Three charges in a plane: a lower bound from the local energy, built term by term

Particles 1, 2 and 3 move in the xy plane with masses 1, 0.25 and 1 and charges −1, −2 and 4, and their centre of mass is at rest. The distances of 1 and 2 from 3 are a and b, and from each other u. Throughout, ∇² stands for Σ∇ᵢ²/mᵢ and ∇f·∇g for Σ∇ᵢf·∇ᵢg/mᵢ, summed over the moving particles. E is the ground-state energy. In units with ħ = 1, in which the Coulomb energy of unit charges at unit distance is 1,
  H = −∇²/2 + V, with V = −4/a − 8/b + 2/u.
A large variational calculation gives E ≈ −34.1296 (computed), and the continuum starts at −25.6. The task is to prove a lower bound without a basis set.

The configurations are |a − b| ≤ u ≤ a + b. The cosines of the triangle's angles at 1, 2 and 3 are c₁ = (a² + u² − b²)/(2au), c₂ = (b² + u² − a²)/(2bu) and c = (a² + b² − u²)/(2ab). The lowest state is unique and has no nodes, so it is a function of a, b and u. With Δ = ∇²,
  |∇a|² = 2, |∇b|² = 5, |∇u|² = 5, ∇a·∇b = c, ∇a·∇u = c₁, ∇b·∇u = 4c₂, Δa = 2/a, Δb = 5/b, Δu = 5/u.

The local energy of φ = exp(−S) is
  W = Hφ/φ = V + ΔS/2 − |∇S|²/2.
For any state ψ of this form, integration by parts gives ⟨ψ|H − W|ψ⟩ = ∫|∇ψ − ψ∇φ/φ|²/2 ≥ 0, so E ≥ inf W (Barta's inequality). Here S must be finite inside the region. It may have cusps, but no kink across a surface, which would add a delta function to W. W is concave in the coefficients of S, so optimizing them is a convex problem with one constraint for each configuration, and only a few constraints are active. Adding a multiple of f to S changes W at the rate Δf/2 − ∇S·∇f. It can raise the best bound by at most its coefficient times the sum of these rates, weighted by the active constraints' Lagrange multipliers. Limits are for ε → 0⁺. Where W diverges, the constraint is that its leading coefficient is not negative, and the rates are those of that coefficient. The rates use the printed coefficients. Multipliers and optimized values are only computed. The multipliers add up to 1, apart from those where W diverges, and negligible ones are left out. “Proved” means that W ≥ the bound, with its denominators cleared, was verified rigorously for all configurations by Bernstein subdivision. Proved bounds are rounded down, and the gaps and their percentages come from the bounds and E as printed.

Start with S = αa + βb + γu, for which
  W = (α − 4)/a + (5β − 16)/(2b) + (5γ + 4)/(2u) − α² − 5β²/2 − 5γ²/2 − αβc − αγc₁ − 4βγc₂.
With γ = 0, β = 3.2 and α = 4, E ≥ −55 is proved, which leaves a gap of 21 to the computed E.
At the optimum, the active constraints are:
  (1) a = 0.5, b = 1/ε + 0.5, u = 1/ε (particle 2 far away, in line on the same side of 3): W → −α² − αβ + αγ − 5β²/2 − 4βγ − 5γ²/2 + 2α − 8, multiplier 0.5
  (2) a = 1/ε + 0.5, b = 0.5, u = 1/ε (particle 1 far away, in line on the same side of 3): W → −α² − αβ − αγ − 5β²/2 + 4βγ − 5γ²/2 + 5β − 16, multiplier 0.5
  (3) a = ε, b = 0.5 + ε, u = 0.5 (particle 1 at 3, in line on the same side of 3): εW → α − 4, multiplier 10
  (4) a = 0.5 + ε, b = ε, u = 0.5 (particle 2 at 3, in line on the same side of 3): εW → 5β/2 − 8, multiplier 7
Constraint (1) lies on a = ℓ, b = 1/ε + ℓ, u = 1/ε for some ℓ, where
  W → (α − 4)/ℓ − (α + 0.5β − 0.5γ)² − 9(β + γ)²/4.

Each new term comes from a scan of simple ones, with constants sized from the variational wave function. Every candidate in turn is added, with all the coefficients roughly optimized, and one is picked by how much of the gap it closes, with a penalty for a long Δf. The other candidates shown are sampled afterwards, favouring those that gain, but leaving out any that beat it or nearly tie. Pairs of the candidates shown are tried too, though some may be skipped. A pair is kept only if it looks clearly better than those tried that include the term picked and have no tiny coefficient. The search also tries dropping a term that it added earlier, or changing any constant in it. These tries are reported only when they are adopted.

Round 1. About 190 candidates are tried for a term δf, including these:
  f = ab/(a + b + u), Δf = (4a⁴ − 8a³b + 5a³u + 2a²u² − 2ab³ − 2abu² + b⁴ + 2b³u + 2b²u² − u⁴)/(abu(a + b + u)²).
  f = 1/(3 + a + b + u), Δf = −2/(a(3 + a + b + u)²) − 5/(b(3 + a + b + u)²) − 5/(u(3 + a + b + u)²) + 4(6 + c + c₁ + 4c₂)/(3 + a + b + u)³.
  f = (a − b)²/(0.2 + a + b), Δf = 4(a − b)/(a(0.2 + a + b)) − 10(a − b)/(b(0.2 + a + b)) + 2(7 − 2c)/(0.2 + a + b) − 2(a − b)²/(a(0.2 + a + b)²) − 5(a − b)²/(b(0.2 + a + b)²) + 12(a − b)/(0.2 + a + b)² + 2(7 + 2c)(a − b)²/(0.2 + a + b)³.
  f = b²/(a + u), Δf = 20/(a + u) − 2b²/(a(a + u)²) − 5b²/(u(a + u)²) − 4b(c + 4c₂)/(a + u)² + 2b²(7 + 2c₁)/(a + u)³.
With all the coefficients optimized again:
  f | rates at (1), (2), (3), (4) | weighted sum | best δ | bound
  ab/(a + b + u) | −4.6, −7.5, 0.5, 1.3 | 8.1 | 0.77 | −49.8
  1/(3 + a + b + u) | 0, 0, −0.063, −0.16 | −1.8 | no gain (meaning under about 1% of what is left to gain)
  (a − b)²/(0.2 + a + b) | 7.6, 34, −1.9, −4.8 | −32 | no gain
  b²/(a + u) | −22, 0, −1, 0 | −21 | −0.56 | −47.9
Keep b²/(a + u), so that S = αa + βb + γu + δb²/(a + u).
With δ = −0.6, γ = 0.7, β = 3.2 and α = 3.9, E ≥ −48.3 is proved, which leaves a gap of 14.
At the optimum, the active constraints are:
  (1) a = 0.94/ε, b = 1.9/ε, u = 1.04/ε (both far away, 17° apart as seen from 3): multiplier 0.76
  (2) a = 1/ε² + 1/ε, b = 1/ε, u = 1/ε² (both far away, in line on the same side of 3): W → −α² − αβ − αγ − 5β²/2 + 4βγ − 5γ²/2, multiplier 0.24
  (3) a = 1/ε + ε, b = ε, u = 1/ε (particle 2 at 3, particle 1 far away, in line on the same side of 3): εW → 5β/2 − 8, multiplier 4
  (4) a = 0.34ε, b = ε, u = 1.34ε (both at 3, in line on opposite sides of 3): the coefficient of 1/ε in W, multiplier 3.5

Round 2. About 190 candidates are tried for a term ηf, including these:
  f = ln(0.1 + (a − b)²), Δf = 4(a − b)/(a(0.1 + (a − b)²)) − 10(a − b)/(b(0.1 + (a − b)²)) + 2(7 − 2c)/(0.1 + (a − b)²) + 4(2c − 7)(a − b)²/(0.1 + (a − b)²)².
  f = bu/(a + b + u), Δf = −(4a⁴ − 8a²b² + 8a²bu − 8a²u² − 5ab³ − 5au³ − b⁴ + 2b³u + 2bu³ − u⁴)/(abu(a + b + u)²).
  f = u²/(1 + u), Δf = 20/(1 + u) − 25u/(1 + u)² + 10u²/(1 + u)³.
  f = u², Δf = 20. It makes ε²W → −10η² at a = 0.5, b = 1/ε + 0.5, u = 1/ε, so η = 0.
  f = ln(1 + a + u), Δf = 2/(a(1 + a + u)) + 5/(u(1 + a + u)) − (7 + 2c₁)/(1 + a + u)².
  f = ln(0.5 + a + b), Δf = 2/(a(0.5 + a + b)) + 5/(b(0.5 + a + b)) − (7 + 2c)/(0.5 + a + b)².
  f = (a − b)/(0.5 + u), Δf = 2/(a(0.5 + u)) − 5/(b(0.5 + u)) − 5(a − b)/(u(0.5 + u)²) + 2(4c₂ − c₁)/(0.5 + u)² + 10(a − b)/(0.5 + u)³.
With all the coefficients optimized again:
  f | rates at (1), (2), (3), (4) | weighted sum | best η | bound
  ln(0.1 + (a − b)²) | 0, 0, 0, 0 | 0 | no gain
  bu/(a + b + u) | −5.09, −8.55, 1.25, 0.583 | 1.1 | 0.24 | −47.7
  u²/(1 + u) | −10, 5.4, 0, 0 | −6.3 | −0.51 | −45.7
  ln(1 + a + u) | 0, 0, 0, 4.8 | 17 | 0.42 | −43.1
  ln(0.5 + a + b) | 0, 0, 0, 11 | 39 | 0.20 | −42.7
  (a − b)/(0.5 + u) | 0, 0, 0, 0.88 | 3.1 | no gain
Keep ln(0.5 + a + b), so that S = αa + βb + γu + δb²/(a + u) + η ln(0.5 + a + b).
With η = 0.2, δ = −0.65, γ = 0.64, β = 3.2 and α = 3.35, E ≥ −42.9 is proved, which leaves a gap of 8.8.
At the optimum, the active constraints are:
  (1) a = 2.726, b = 0.176, u = 2.55 (in line on the same side of 3): multiplier 0.5
  (2) a = 0.123, b = 0.424, u = 0.423 (81° apart as seen from 3): multiplier 0.39
  (3) a = 0.021, b = 0.123, u = 0.144 (in line on opposite sides of 3): multiplier 0.11
  (4) a = 1/ε + ε, b = ε, u = 1/ε (particle 2 at 3, particle 1 far away, in line on the same side of 3): εW → 5β/2 − 8, multiplier 1.8
  (5) a = ε, b = 1/ε + ε, u = 1/ε (particle 1 at 3, particle 2 far away, in line on the same side of 3): εW → α − δ − 4, multiplier 0.94

Round 3. About 180 candidates are tried for a term ζf, including these:
  f = a²/(0.3 + a + b + u), Δf = 8/(0.3 + a + b + u) − 5a²/(b(0.3 + a + b + u)²) − 5a²/(u(0.3 + a + b + u)²) − 2a(5 + 2c + 2c₁)/(0.3 + a + b + u)² + 4a²(6 + c + c₁ + 4c₂)/(0.3 + a + b + u)³.
  f = u²/(2 + a + b)², Δf = 20/(2 + a + b)² − 4u²/(a(2 + a + b)³) − 10u²/(b(2 + a + b)³) − 8u(c₁ + 4c₂)/(2 + a + b)³ + 6u²(7 + 2c)/(2 + a + b)⁴.
  f = ln(0.1 + b), Δf = 5/(b(0.1 + b)) − 5/(0.1 + b)².
  f = ln(0.2 + (b − u)²), Δf = 10(b − u)/(b(0.2 + (b − u)²)) − 10(b − u)/(u(0.2 + (b − u)²)) + 4(5 − 4c₂)/(0.2 + (b − u)²) + 8(4c₂ − 5)(b − u)²/(0.2 + (b − u)²)².
  f = ln(0.1 + u²), Δf = 200/(1 + 10u²)².
  f = (a − b)²/(0.5 + u), Δf = 4(a − b)/(a(0.5 + u)) − 10(a − b)/(b(0.5 + u)) + 2(7 − 2c)/(0.5 + u) − 5(a − b)²/(u(0.5 + u)²) + 4(4c₂ − c₁)(a − b)/(0.5 + u)² + 10(a − b)²/(0.5 + u)³.
  f = ln(0.03 + (u − a)²), Δf = −4(u − a)/(a(0.03 + (u − a)²)) + 10(u − a)/(u(0.03 + (u − a)²)) + 2(7 − 2c₁)/(0.03 + (u − a)²) + 4(2c₁ − 7)(u − a)²/(0.03 + (u − a)²)².
With all the coefficients optimized again:
  f | rates at (1), (2), (3), (4), (5) | weighted sum | best ζ | bound
  a²/(0.3 + a + b + u) | −8.5, 1.5, 6.1, −0.63, 0 | −4.1 | −0.84 | −40.7
  u²/(2 + a + b)² | 3.7, −0.47, 0.49, 0, 0 | 1.7 | 0.12 | −42.6
  ln(0.1 + b) | −43, −29, −16, 25, 0 | 10 | no gain
  ln(0.2 + (b − u)²) | 5.2, 12, 8.0, 0, 0 | 8.2 | 0.043 | −42.5
  ln(0.1 + u²) | 4.8, −32, 23, 0, 0 | −7.6 | −0.032 | −42.5
  (a − b)²/(0.5 + u) | −18, −0.57, 2.1, −5, −2 | −20 | −0.26 | −40.3
  ln(0.03 + (u − a)²) | −100, −71, −200, 0, 0 | −100 | no gain
Keep (a − b)²/(0.5 + u), so that S = αa + βb + γu + δb²/(a + u) + η ln(0.5 + a + b) + ζ(a − b)²/(0.5 + u).
With ζ = −0.3, η = 0.26, δ = −0.2, γ = 0.5, β = 2.7 and α = 3.3, E ≥ −40.5 is proved, which leaves a gap of 6.4.
At the optimum, the active constraints are:
  (1) a = 0.411, b = 0.143, u = 0.39 (72° apart as seen from 3): multiplier 0.907
  (2) a = 0.036, b = 0.453, u = 0.417 (in line on the same side of 3): multiplier 0.09
  (3) a = 0.0016, b = 0.05, u = 0.0516 (in line on opposite sides of 3): multiplier 0.003
  (4) a = 0.009ε, b = ε, u = 1.009ε (both at 3, in line on opposite sides of 3): the coefficient of 1/ε in W, multiplier 0.015

Round 4. About 180 candidates are tried for a term κf, including these:
  f = b/(2 + a + u), Δf = 5/(b(2 + a + u)) − 2(c + 4c₂)/(2 + a + u)² − 2b/(a(2 + a + u)²) − 5b/(u(2 + a + u)²) + 2b(7 + 2c₁)/(2 + a + u)³.
  f = ln(2 + b² + u²), Δf = 4(20 + 4a² + b² + u²)/(2 + b² + u²)².
  f = ln(0.03 + (u − a)²).
  f = a²/(1 + a), Δf = 8/(1 + a) − 10a/(1 + a)² + 4a²/(1 + a)³.
With all the coefficients optimized again:
  f | rates at (1), (2), (3), (4) | weighted sum | best κ | bound
  b/(2 + a + u) | 0.48, −7.1, 9.9, 1.3 | −0.15 | no gain
  ln(2 + b² + u²) | 4.4, −3.0, 8.4, 0 | 3.7 | 0.59 | −38.9
  ln(0.03 + (u − a)²) | 160, −130, −1700, 0 | 130 | 0.0060 | −40.0
  a²/(1 + a) | −2.2, 3.0, 4.0, 0 | −1.7 | −0.31 | −40.1
Keep ln(2 + b² + u²), so that S = αa + βb + γu + δb²/(a + u) + η ln(0.5 + a + b) + ζ(a − b)²/(0.5 + u) + κ ln(2 + b² + u²).
With κ = 0.6, ζ = −0.5, η = 0.4, δ = −0.14, γ = 0.12, β = 2.4 and α = 3.1, E ≥ −39.2 is proved, which leaves a gap of 5.1.
At the optimum, the active constraints are:
  (1) a = 0.22, b = 0.104, u = 0.206 (68° apart as seen from 3): multiplier 0.56
  (2) a = 0.08, b = 0.7, u = 0.62 (in line on the same side of 3): multiplier 0.26
  (3) a = 1.7, b = 0.133, u = 1.833 (in line on opposite sides of 3): multiplier 0.12
  (4) a = 1.1, b = 0.8, u = 0.9 (54° apart as seen from 3): multiplier 0.06
  (5) a = 0.024ε, b = ε, u = 1.024ε (both at 3, in line on opposite sides of 3): the coefficient of 1/ε in W, multiplier 0.048

Round 5. About 180 candidates are tried for a term νf, including these:
  f = (b − u)²/(0.3 + b + u), Δf = 10(b − u)/(b(0.3 + b + u)) − 10(b − u)/(u(0.3 + b + u)) + 4(5 − 4c₂)/(0.3 + b + u) − 5(b − u)²/(b(0.3 + b + u)²) − 5(b − u)²/(u(0.3 + b + u)²) + 4(5 + 4c₂)(b − u)²/(0.3 + b + u)³.
  f = (u − a)³/(0.3 + b)², Δf = −6(u − a)²/(a(0.3 + b)²) + 15(u − a)²/(u(0.3 + b)²) + 6(7 − 2c₁)(u − a)/(0.3 + b)² − 10(u − a)³/(b(0.3 + b)³) + 12(c − 4c₂)(u − a)²/(0.3 + b)³ + 30(u − a)³/(0.3 + b)⁴.
  f = ln(0.3 + u²), Δf = 600/(3 + 10u²)².
  f = u²/(0.2 + a + b)², Δf = 20/(0.2 + a + b)² − 4u²/(a(0.2 + a + b)³) − 10u²/(b(0.2 + a + b)³) − 8u(c₁ + 4c₂)/(0.2 + a + b)³ + 6u²(7 + 2c)/(0.2 + a + b)⁴.
With all the coefficients optimized again:
  f | rates at (1), (2), (3), (4), (5) | weighted sum | best ν | bound
  (b − u)²/(0.3 + b + u) | 15, 0.30, −16, 5.4, 0 | 6.9 | 0.054 | −38.6
  (u − a)³/(0.3 + b)² | −1.3, 10, 0.47, −2.7, 0 | 1.8 | no gain
  ln(0.3 + u²) | 19, −8.0, −19, −8.1, 0 | 5.8 | 0.16 | −38.3
  u²/(0.2 + a + b)² | 31, 13, −16, 3.8, 0 | 19 | 0.080 | −38.0
Keep u²/(0.2 + a + b)², so that S = αa + βb + γu + δb²/(a + u) + η ln(0.5 + a + b) + ζ(a − b)²/(0.5 + u) + κ ln(2 + b² + u²) + νu²/(0.2 + a + b)².
With ν = 0.08, κ = 0.7, ζ = −0.5, η = 0.47, δ = −0.16, γ = −0.1, β = 2.354 and α = 3, E ≥ −38.2 is proved, which leaves a gap of 4.1.

So far, S = 3a + 2.354b − 0.1u − 0.16b²/(a + u) + 0.47 ln(0.5 + a + b) − 0.5(a − b)²/(0.5 + u) + 0.7 ln(2 + b² + u²) + 0.08u²/(0.2 + a + b)²
gives E ≥ −38.2. The gap is 20% of the first one, and 48% of the binding energy. Optimized, all the terms give −38.0, and leaving out one that was added earlier would give:
  without b²/(a + u): −38.9
  without ln(0.5 + a + b): −47.4
  without (a − b)²/(0.5 + u): −42.6
  without ln(2 + b² + u²): −39.7

The search went further. Those steps are left out, as each gained little or was not proved, but they did lead to a better bound. The best one proved is E ≥ −37.6, which leaves a gap of 3.5, and comes from
  S = 2.92a + 2.38b − 0.33u − 0.2b²/(a + u) + 0.5 ln(0.5 + a + b) − 0.5(a − b)²/(0.5 + u) + 0.5 ln(2 + b² + u²) + 0.08u²/(0.2 + a + b)² + 0.2 ln(0.3 + u²).